A ground-state mean from energy bounds: an Ising–XXZ model on a tree of six sites

Each site has a spin ½ with Pauli matrices X, Y, Z, and a string is a product of these. Enclose ⟨O⟩ in any ground state, for
  (a) H = Z₁Z₂ + 2Z₂Z₃ + Z₃Z₄ + Z₃Z₅ + Z₃Z₆ + 2X₃X₄ + 2Y₃Y₄ + 3X₁X₂ + 3Y₁Y₂
    O = −X₃X₄ − X₁X₂
  (b) H = 3Z₁Z₂ + 3Z₂Z₃ + 3Z₃Z₄ + 3Z₃Z₅ + 3Z₃Z₆ + 4X₃X₄ + 4Y₃Y₄ + 4X₁X₂ + 4Y₁Y₂
    O = −X₃X₄ − X₁X₂
  (c) H = −2Z₁Z₂ − Z₂Z₃ − 2Z₃Z₄ − 2Z₃Z₅ − 2Z₃Z₆ + X₂X₃ + Y₂Y₃
    O = −X₂X₃

Bounds are rounded outwards (lower ones down, upper ones up). Percentages come from the rounded numbers as printed.

(a) For an upper bound, take these blocks side by side (unnormalized, with Z = 1 on ↑):
  5|↑↓⟩ − 6|↓↑⟩ on sites 1 and 2, with ⟨Z₂⟩ = 11/61, ⟨X₁X₂⟩ = ⟨Y₁Y₂⟩ = −60/61, ⟨Z₁Z₂⟩ = −1
  3|↑↓↑⟩ − 5|↓↑↑⟩ on sites 3, 4 and 5, with ⟨Z₃⟩ = ⟨Z₃Z₅⟩ = −8/17, ⟨X₃X₄⟩ = ⟨Y₃Y₄⟩ = −15/17, ⟨Z₃Z₄⟩ = −1
  |↑⟩ on site 6, with ⟨Z₆⟩ = 1
A term's mean is the product of its parts' means in the blocks. This gives ⟨H⟩ = −1 + 2·(11/61)·(−8/17) − 1 − 8/17 − 8/17 + 2·(−15/17) + 2·(−15/17) + 3·(−60/61) + 3·(−60/61) ≤ −12.5419.

If K = H + λO has ⟨K⟩ ≥ L in every state, then in a ground state λ⟨O⟩ is at least L minus the trial energy.

For λ = 2, K = Z₁Z₂ + 2Z₂Z₃ + Z₃Z₄ + Z₃Z₅ + Z₃Z₆ + 2Y₃Y₄ + X₁X₂ + 3Y₁Y₂. On any set of mutually anticommuting strings P, Σ⟨P⟩² ≤ 1, because the operator Σ⟨P⟩P has the mean Σ⟨P⟩² and squares to that same number. These inequalities can be added with weights. The weighted sets
  2 × {Z₁Z₂}
  2 × {Z₂Z₃, X₁X₂}
  7 × {Z₂Z₃, Y₁Y₂}
  2 × {Z₃Z₄}
  3 × {Z₃Z₅, Y₃Y₄}
  3 × {Z₃Z₆, Y₃Y₄}
add up to 2⟨Z₁Z₂⟩² + 9⟨Z₂Z₃⟩² + 2⟨Z₃Z₄⟩² + 3⟨Z₃Z₅⟩² + 3⟨Z₃Z₆⟩² + 6⟨Y₃Y₄⟩² + 2⟨X₁X₂⟩² + 7⟨Y₁Y₂⟩² ≤ 19. By Cauchy–Schwarz, with each squared coupling divided by its coefficient in that sum,
  ⟨K⟩² ≤ 19·(1/2 + 4/9 + 1/2 + 1/3 + 1/3 + 4/6 + 1/2 + 9/7) = 10925/126,
so ⟨O⟩ ≥ (−√(10925/126) + 12.5419)/2 ≥ 1.615.

For λ = −4, K = Z₁Z₂ + 2Z₂Z₃ + Z₃Z₄ + Z₃Z₅ + Z₃Z₆ + 6X₃X₄ + 2Y₃Y₄ + 7X₁X₂ + 3Y₁Y₂. The weighted sets
  1 × {Z₁Z₂}
  7 × {Z₂Z₃, X₁X₂}
  3 × {Z₂Z₃, Y₁Y₂}
  1 × {Z₃Z₄}
  2 × {Z₃Z₅, X₃X₄}
  2 × {Z₃Z₅, Y₃Y₄}
  4 × {Z₃Z₆, X₃X₄}
add up to ⟨Z₁Z₂⟩² + 10⟨Z₂Z₃⟩² + ⟨Z₃Z₄⟩² + 4⟨Z₃Z₅⟩² + 4⟨Z₃Z₆⟩² + 6⟨X₃X₄⟩² + 2⟨Y₃Y₄⟩² + 7⟨X₁X₂⟩² + 3⟨Y₁Y₂⟩² ≤ 20. By Cauchy–Schwarz,
  ⟨K⟩² ≤ 20·(1 + 4/10 + 1 + 1/4 + 1/4 + 36/6 + 4/2 + 49/7 + 9/3) = 418,
so ⟨O⟩ ≤ (√418 − 12.5419)/4 ≤ 1.976.

Hence 1.615 ≤ ⟨O⟩ ≤ 1.976, which is 9.0% of [−2, 2]. Numerically (uncertified) ⟨O⟩ ≈ 1.846.

(b) For an upper bound, take these blocks side by side:
  3|↑↓⟩ − 4|↓↑⟩ on sites 1 and 2, with ⟨Z₂⟩ = 7/25, ⟨X₁X₂⟩ = ⟨Y₁Y₂⟩ = −24/25, ⟨Z₁Z₂⟩ = −1
  |↑↓↑⟩ − 2|↓↑↑⟩ on sites 3, 4 and 5, with ⟨Z₃⟩ = ⟨Z₃Z₅⟩ = −3/5, ⟨X₃X₄⟩ = ⟨Y₃Y₄⟩ = −4/5, ⟨Z₃Z₄⟩ = −1
  |↑⟩ on site 6, with ⟨Z₆⟩ = 1
This gives ⟨H⟩ = 3·(−1) + 3·(7/25)·(−3/5) + 3·(−1) + 3·(−3/5) + 3·(−3/5) + 4·(−4/5) + 4·(−4/5) + 4·(−24/25) + 4·(−24/25) = −24.184.

For λ = 3, K = 3Z₁Z₂ + 3Z₂Z₃ + 3Z₃Z₄ + 3Z₃Z₅ + 3Z₃Z₆ + X₃X₄ + 4Y₃Y₄ + X₁X₂ + 4Y₁Y₂. The weighted sets
  5 × {Z₁Z₂}
  2 × {Z₂Z₃, X₁X₂}
  8 × {Z₂Z₃, Y₁Y₂}
  5 × {Z₃Z₄}
  7 × {Z₃Z₅, Y₃Y₄}
  3 × {Z₃Z₆, X₃X₄}
  4 × {Z₃Z₆, Y₃Y₄}
add up to 5⟨Z₁Z₂⟩² + 10⟨Z₂Z₃⟩² + 5⟨Z₃Z₄⟩² + 7⟨Z₃Z₅⟩² + 7⟨Z₃Z₆⟩² + 3⟨X₃X₄⟩² + 11⟨Y₃Y₄⟩² + 2⟨X₁X₂⟩² + 8⟨Y₁Y₂⟩² ≤ 34. By Cauchy–Schwarz,
  ⟨K⟩² ≤ 34·(9/5 + 9/10 + 9/5 + 9/7 + 9/7 + 1/3 + 16/11 + 1/2 + 16/8) = 89216/231,
so ⟨O⟩ ≥ (−√(89216/231) + 24.184)/3 ≥ 1.510.

For λ = −4, K = 3Z₁Z₂ + 3Z₂Z₃ + 3Z₃Z₄ + 3Z₃Z₅ + 3Z₃Z₆ + 8X₃X₄ + 4Y₃Y₄ + 8X₁X₂ + 4Y₁Y₂. The weighted sets
  3 × {Z₁Z₂}
  8 × {Z₂Z₃, X₁X₂}
  4 × {Z₂Z₃, Y₁Y₂}
  3 × {Z₃Z₄}
  7 × {Z₃Z₅, X₃X₄}
  2 × {Z₃Z₆, X₃X₄}
  4 × {Z₃Z₆, Y₃Y₄}
add up to 3⟨Z₁Z₂⟩² + 12⟨Z₂Z₃⟩² + 3⟨Z₃Z₄⟩² + 7⟨Z₃Z₅⟩² + 6⟨Z₃Z₆⟩² + 9⟨X₃X₄⟩² + 4⟨Y₃Y₄⟩² + 8⟨X₁X₂⟩² + 4⟨Y₁Y₂⟩² ≤ 31. By Cauchy–Schwarz,
  ⟨K⟩² ≤ 31·(9/3 + 9/12 + 9/3 + 9/7 + 9/6 + 64/9 + 16/4 + 64/8 + 16/4) = 255037/252,
so ⟨O⟩ ≤ (√(255037/252) − 24.184)/4 ≤ 1.908.

Hence 1.510 ≤ ⟨O⟩ ≤ 1.908, which is 10% of [−2, 2]. Numerically ⟨O⟩ ≈ 1.743.

(c) For an upper bound, take the uniform mixture with Z₁Z₂ = Z₂Z₃ = Z₃Z₄ = Z₃Z₅ = Z₃Z₆ = 1. Only products of the fixed strings have nonzero means, so ⟨X₂X₃⟩ = ⟨Y₂Y₃⟩ = 0. This gives ⟨H⟩ = −2 − 1 − 2 − 2 − 2 = −9.

For λ = 1, K = −2Z₁Z₂ − Z₂Z₃ − 2Z₃Z₄ − 2Z₃Z₅ − 2Z₃Z₆ + Y₂Y₃. The weighted sets
  1 × {Z₂Z₃}
  2 × {Z₁Z₂, Y₂Y₃}
  2 × {Z₃Z₄, Y₂Y₃}
  2 × {Z₃Z₅, Y₂Y₃}
  2 × {Z₃Z₆, Y₂Y₃}
add up to 2⟨Z₁Z₂⟩² + ⟨Z₂Z₃⟩² + 2⟨Z₃Z₄⟩² + 2⟨Z₃Z₅⟩² + 2⟨Z₃Z₆⟩² + 8⟨Y₂Y₃⟩² ≤ 9. By Cauchy–Schwarz,
  ⟨K⟩² ≤ 9·(4/2 + 1 + 4/2 + 4/2 + 4/2 + 1/8) = 657/8,
so ⟨O⟩ ≥ (−√(657/8) + 9) ≥ −0.063.

For λ = −2, K = −2Z₁Z₂ − Z₂Z₃ − 2Z₃Z₄ − 2Z₃Z₅ − 2Z₃Z₆ + 3X₂X₃ + Y₂Y₃. The weighted sets
  2 × {Z₁Z₂, X₂X₃}
  1 × {Z₂Z₃}
  2 × {Z₃Z₄, Y₂Y₃}
  2 × {Z₃Z₅, X₂X₃}
  2 × {Z₃Z₆, X₂X₃}
add up to 2⟨Z₁Z₂⟩² + ⟨Z₂Z₃⟩² + 2⟨Z₃Z₄⟩² + 2⟨Z₃Z₅⟩² + 2⟨Z₃Z₆⟩² + 6⟨X₂X₃⟩² + 2⟨Y₂Y₃⟩² ≤ 9. By Cauchy–Schwarz,
  ⟨K⟩² ≤ 9·(4/2 + 1 + 4/2 + 4/2 + 4/2 + 9/6 + 1/2) = 99,
so ⟨O⟩ ≤ (√99 − 9)/2 ≤ 0.475.

Hence −0.063 ≤ ⟨O⟩ ≤ 0.475, which is 27% of [−1, 1]. Numerically ⟨O⟩ ≈ 0.000.